Power iteration with two-sided bounds for hard-core bosons on a graph of six sites and eleven bonds

The bonds ⟨ij⟩ are 1–2, 1–3, 1–4, 1–5, 2–4, 2–6, 3–4, 3–5, 3–6, 4–5, 5–6. N bosons, at most one to a site, have H = Σ [V nᵢnⱼ − t(bᵢ†bⱼ + bⱼ†bᵢ)]. Enclose the lowest eigenvalue E₀ for
  (a) N = 2; t = 1; V = 3
  (b) N = 2; t = 2 on 1–2, 2–4, 2–6, 3–6, 5–6 and 1 elsewhere; V = 3 on 1–4, 2–6, 3–5, 2 on 1–2, 2–4, 3–6, 5–6 and −4 elsewhere
  (c) N = 2; t = 3 on 2–6, 2 on 1–3, 1–5, 3–4, 4–5 and 1 elsewhere; V = −2 on 2–6, 1 on 1–4, 3–5 and 6 elsewhere
  (d) N = 2; t = 3 on 2–6 and 2 elsewhere; V = −1 on 1–4, 2–6, 3–5 and 1 elsewhere

Bounds are rounded outwards (lower ones down, upper ones up). Percentages come from the rounded numbers as printed.

(a) No off-diagonal element is positive, so by Perron–Frobenius some ground state is nonnegative and has every symmetry. Up to the site permutations (1 3 4 5)(2 6) and (1 4), the amplitudes (with their weights) are ψ₁ on 110000 (4), ψ₂ on 101000 (4), ψ₃ on 100100 (2), ψ₄ on 100001 (4), ψ₅ on 010001 (1). The weight w counts the configurations that share an amplitude. H is symmetric for the squared norm Σ wψ², and ⟨H⟩ = Σ wψ(Hψ)/Σ wψ². On the amplitudes, H acts as
  (Hψ)₁ = 2ψ₁ − ψ₃ − 3ψ₄
  (Hψ)₂ = ψ₂ − 2ψ₃ − 2ψ₄
  (Hψ)₃ = −2ψ₁ − 4ψ₂ + 3ψ₃
  (Hψ)₄ = −3ψ₁ − 2ψ₂ − ψ₄ − ψ₅
  (Hψ)₅ = −4ψ₄ + 3ψ₅

For any positive ψ, E₀ lies between the least and the greatest ratio Hψ/ψ (Collatz–Wielandt), taken entry by entry. A well-chosen constant minus H amplifies the ground state. Apply 4 − H repeatedly, removing common factors. Each row gives valid bounds, rounded outwards, with the first entry that sets each, and the best are kept:
ψ | Hψ | least ratio | greatest ratio
(1, 1, 1, 1, 1) | (−2, −3, −3, −7, −1) | −7.0000 (ψ₄) | −1.0000 (ψ₅)
(6, 7, 7, 11, 5) | (−28, −29, −19, −48, −29) | −5.8000 (ψ₅) | −2.7142 (ψ₃)
(52, 57, 47, 92, 49) | (−219, −221, −191, −411, −221) | −4.5103 (ψ₅) | −3.8771 (ψ₂)
(427, 449, 379, 779, 417) | (−1862, −1867, −1513, −3375, −1865) | −4.4725 (ψ₅) | −3.9920 (ψ₃)
The last ψ has ⟨H⟩ = −18974487/4424255 ≤ −4.2887.

Hence −4.4725 ≤ E₀ ≤ −4.2887, a gap of 4.3% of the trial energy's depth below the best unsymmetrized configuration (at 0). Numerically (uncertified) E₀ ≈ −4.2915, so the lower bound has 98% of the slack.

(b) Now
  (Hψ)₁ = ψ₁ − 2ψ₃ − 4ψ₄
  (Hψ)₂ = −6ψ₂ − 2ψ₃ − 4ψ₄
  (Hψ)₃ = −4ψ₁ − 4ψ₂ + 3ψ₃
  (Hψ)₄ = −4ψ₁ − 4ψ₂ − ψ₄ − 2ψ₅
  (Hψ)₅ = −8ψ₄ + 3ψ₅

Apply 2 − H repeatedly:
ψ | Hψ | least ratio | greatest ratio
(1, 1, 1, 1, 1) | (−5, −12, −5, −11, −5) | −12.0000 (ψ₂) | −5.0000 (ψ₁)
(7, 14, 7, 13, 7) | (−59, −150, −63, −111, −83) | −11.8572 (ψ₅) | −8.4285 (ψ₁)
(73, 178, 77, 137, 97) | (−629, −1770, −773, −1335, −805) | −10.0390 (ψ₃) | −8.2989 (ψ₅)
The last ψ has ⟨H⟩ = (−183668 − 1260240 − 119042 − 731580 − 78085)/(21316 + 126736 + 11858 + 75076 + 9409) ≤ −9.7081.

Hence −10.0390 ≤ E₀ ≤ −9.7081, a gap of 5.8% of the trial energy's depth below the best unsymmetrized configuration (at −4). Numerically E₀ ≈ −9.7316, so the lower bound has 93% of the slack.

(c) Now
  (Hψ)₁ = 5ψ₁ − ψ₃ − 7ψ₄
  (Hψ)₂ = 4ψ₂ − 4ψ₃ − 2ψ₄
  (Hψ)₃ = −2ψ₁ − 8ψ₂ + ψ₃
  (Hψ)₄ = −7ψ₁ − 2ψ₂ − ψ₄ − ψ₅
  (Hψ)₅ = −4ψ₄ − 2ψ₅

Apply 14 − H repeatedly:
ψ | Hψ | least ratio | greatest ratio
(1, 1, 1, 1, 1) | (−3, −2, −9, −11, −6) | −11.0000 (ψ₄) | −2.0000 (ψ₂)
(17, 16, 23, 25, 20) | (−113, −78, −139, −196, −140) | −7.8400 (ψ₄) | −4.8750 (ψ₂)
(351, 302, 461, 546, 420) | (−2528, −1728, −2657, −4027, −3024) | −7.3755 (ψ₄) | −5.7218 (ψ₂)
The last ψ has ⟨H⟩ = −18151538/2651526 ≤ −6.8456.

Hence −7.3755 ≤ E₀ ≤ −6.8456, a gap of 11% of the trial energy's depth below the best unsymmetrized configuration (at −2). Numerically E₀ ≈ −6.9699, so the lower bound has 77% of the slack.

(d) Now
  (Hψ)₁ = −ψ₁ − 2ψ₃ − 7ψ₄
  (Hψ)₂ = −3ψ₂ − 4ψ₃ − 4ψ₄
  (Hψ)₃ = −4ψ₁ − 8ψ₂ − ψ₃
  (Hψ)₄ = −7ψ₁ − 4ψ₂ − 2ψ₄ − 2ψ₅
  (Hψ)₅ = −8ψ₄ − ψ₅

Apply 7 − H repeatedly:
ψ | Hψ | least ratio | greatest ratio
(1, 1, 1, 1, 1) | (−10, −11, −13, −15, −9) | −15.0000 (ψ₄) | −9.0000 (ψ₅)
(17, 18, 20, 22, 16) | (−211, −222, −232, −267, −192) | −12.4118 (ψ₁) | −11.6000 (ψ₃)
(330, 348, 372, 421, 304) | (−4021, −4216, −4476, −5152, −3672) | −12.2376 (ψ₄) | −12.0322 (ψ₃)
The last ψ has ⟨H⟩ = −24298792/1998164 ≤ −12.1605.

Hence −12.2376 ≤ E₀ ≤ −12.1605, a gap of 0.69% of the trial energy's depth below the best unsymmetrized configuration (at −1). Numerically E₀ ≈ −12.1612, so the lower bound has over 99% of the slack.